Critical couplings of the finite-range well (1 − √r)², from Birman–Schwinger traces

In the continuum in three dimensions, H = −∇² − g v(r) (ħ = 1, mass ½), with v(r) = (1 − √r)² for r < 1 and v = 0 beyond. Bound states with ℓ = 3 appear at couplings g₁ < g₂ < …. Bound the first two from the sums Tₙ = Σⱼ gⱼ⁻ⁿ, then repeat for ℓ = 4 and for ℓ = 5.

Bounds are rounded outwards (lower ones down, upper ones up). Percentages come from the printed numbers.

At zero energy the radial function is r³f, with f″ + 8f′/r = −g v f and f(0) = 1. It joins 1/r⁴ at r = 1 when the Jost function D(g) = f(1) + f′(1)/7 vanishes. In f = Σ(−g)ⁿfₙ, with f₀ = 1, the step from v fₙ to fₙ₊₁ turns r^p into r^(p+2)/((p + 2)(p + 9)). With D = Σ(−g)ⁿdₙ, so that dₙ₊₁ = ∫₀¹ r v fₙ dr/7:

v f₀ = 1 − 2√r + r
f₁ = r²/18 − 8r^(5/2)/95 + r³/30
d₁ = 1/14 − 4/35 + 1/21 = 1/210 ≈ 0.004761905
v f₁ = r²/18 − 167r^(5/2)/855 + 44r³/171 − 43r^(7/2)/285 + r⁴/30
f₂ = r⁴/792 − 668r^(9/2)/176985 + 11r⁵/2565 − 172r^(11/2)/78375 + r⁶/2340
d₂ = 1/504 − 334/53865 + 44/5985 − 86/21945 + 1/1260 = 47/4740120 ≈ 9.915361×10⁻⁶
d₃ ≈ 1.218555×10⁻⁸, d₄ ≈ 1.005089×10⁻¹¹, d₅ ≈ 5.990583×10⁻¹⁵, d₆ ≈ 2.709499×10⁻¹⁸

Decimals are shown rounded, and later steps use unrounded values. D is the determinant Π(1 − g/gⱼ) of a positive kernel, so T₁ = d₁, T₂ = d₁T₁ − 2d₂, and so on by Newton's identities:

T₂ = 1/44100 − 47/2370060 = 59/20738025 ≈ 2.845015×10⁻⁶
T₃ = 59/4354985250 − 47/995425200 + 3082789/84329104860000 ≈ 2.888332×10⁻⁹
T₄ ≈ 1.3753961×10⁻¹¹ − 2.8209354×10⁻¹¹ + 5.8026418×10⁻¹¹ − 4.0203563×10⁻¹¹ ≈ 3.367462×10⁻¹²
T₅ ≈ 4.156284×10⁻¹⁵, T₆ ≈ 5.272791×10⁻¹⁸

Positivity means Tₙ^(−1/n) < g₁ < Tₙ₋₁/Tₙ. By Bonferroni's inequalities, the first zero of D cut off at order n is a lower bound for odd n and an upper one for even n. A validated node count gives 763.27 < g₁ < 763.28, and brackets give each printed bound's relative error, from the middle of that interval.

n | Tₙ^(−1/n) | Tₙ₋₁/Tₙ | zero at order n
1 | 210 (72%) | none | 210 (72%)
2 | 592 (22%) | 1674 (119%) | none
3 | 702 (8.0%) | 986 (29%) | 360 (53%)
4 | 738 (3.3%) | 858 (12%) | none
5 | 752 (1.5%) | 811 (6.3%) | 518 (32%)
6 | 757.9 (0.70%) | 789 (3.4%) | none

Four traces also define a 2×2 Ritz problem, (T₁ − gT₂)(T₃ − gT₄) = (T₂ − gT₃)², or g² − 6315.070g + 4571693 = 0. Its roots G₁ ≈ 834.10 and G₂ ≈ 5481.0 give g₁ ≤ 835, 1.3 times closer than T₃/T₄, and g₂ ≤ 5481. Taking G₂⁻⁴ ≈ 1.11×10⁻¹⁵ out of T₄ raises that trace's bound from 738.200 to g₁ ≥ 738.261, which removes 0.24% of its error. Taking G₁⁻³ ≈ 1.7232×10⁻⁹ out of T₃ gives g₂ ≥ 950, which is 27% below the node count's g₂ ≈ 1309.0.

For ℓ = 4, the divisor is (p + 2)(p + 11) and D = f(1) + f′(1)/9:
v f₀ = 1 − 2√r + r
f₁ = r²/22 − 8r^(5/2)/115 + r³/36
d₁ = 1/18 − 4/45 + 1/27 = 1/270 ≈ 0.003703704
v f₁ = r²/22 − 203r^(5/2)/1265 + 9671r³/45540 − 259r^(7/2)/2070 + r⁴/36
f₂ = r⁴/1144 − 812r^(9/2)/307395 + 9671r⁵/3187800 − 518r^(11/2)/330165 + r⁶/3240
d₂ = 1/792 − 406/102465 + 9671/2049300 − 259/102465 + 1/1944 = 19/3073950 ≈ 6.180972×10⁻⁶
d₃ ≈ 6.241909×10⁻⁹, d₄ ≈ 4.319484×10⁻¹²
T₂ = 1/72900 − 19/1536975 = 1/737748 ≈ 1.355476×10⁻⁶
T₃ = 1/199191960 − 19/829966500 + 18799883/1003960185228000 ≈ 8.535184×10⁻¹⁰
T₄ ≈ 3.1611791×10⁻¹² − 8.3781621×10⁻¹² + 2.31181798×10⁻¹¹ − 1.72779371×10⁻¹¹ ≈ 6.232597×10⁻¹³
Then g² − 9898.929g + 1.138120×10⁷ = 0, so 1125 ≤ g₁ ≤ 1328 and, from T₄, 1349 ≤ g₂ ≤ 8572.

For ℓ = 5, the divisor is (p + 2)(p + 13) and D = f(1) + f′(1)/11:
v f₀ = 1 − 2√r + r
f₁ = r²/26 − 8r^(5/2)/135 + r³/42
d₁ = 1/22 − 4/55 + 1/33 = 1/330 ≈ 0.003030303
v f₁ = r²/26 − 239r^(5/2)/1755 + 2221r³/12285 − 101r^(7/2)/945 + r⁴/42
f₂ = r⁴/1560 − 956r^(9/2)/489645 + 2221r⁵/982800 − 404r^(11/2)/343035 + r⁶/4284
d₂ = 1/1144 − 478/173745 + 2221/675675 − 202/114345 + 1/2772 = 2257/535134600 ≈ 4.217630×10⁻⁶
d₃ ≈ 3.611687×10⁻⁹, d₄ ≈ 2.150174×10⁻¹²
T₂ = 1/108900 − 2257/267567300 = 2/2675673 ≈ 7.474755×10⁻⁷
T₃ = 1/441486045 − 2257/176594418000 + 4159853363/383925212182512000 ≈ 3.194405×10⁻¹⁰
T₄ ≈ 9.68001620×10⁻¹³ − 3.152575431×10⁻¹² + 1.0944506770×10⁻¹¹ − 8.600696615×10⁻¹² ≈ 1.592363×10⁻¹³
Then g² − 14353.19g + 2.409950×10⁷ = 0, so 1583 ≤ g₁ ≤ 1942 and, from T₄, 1831 ≤ g₂ ≤ 12412.

In these two cases node counts give g₁ ≈ 1184.5 and 1696.5, and g₂ ≈ 1842.8 and 2466.9, so g₂/g₁ goes from 1.71 to 1.56 and 1.45. Bargmann's 1/T₁ now falls short of g₁ by 77% and 81%, and T₂^(−1/2) by 27% and 32%. These intervals don't order the second ℓ = 3 level and the first ℓ = 5 level, which the node count puts at g ≈ 1309.0 and 1696.5.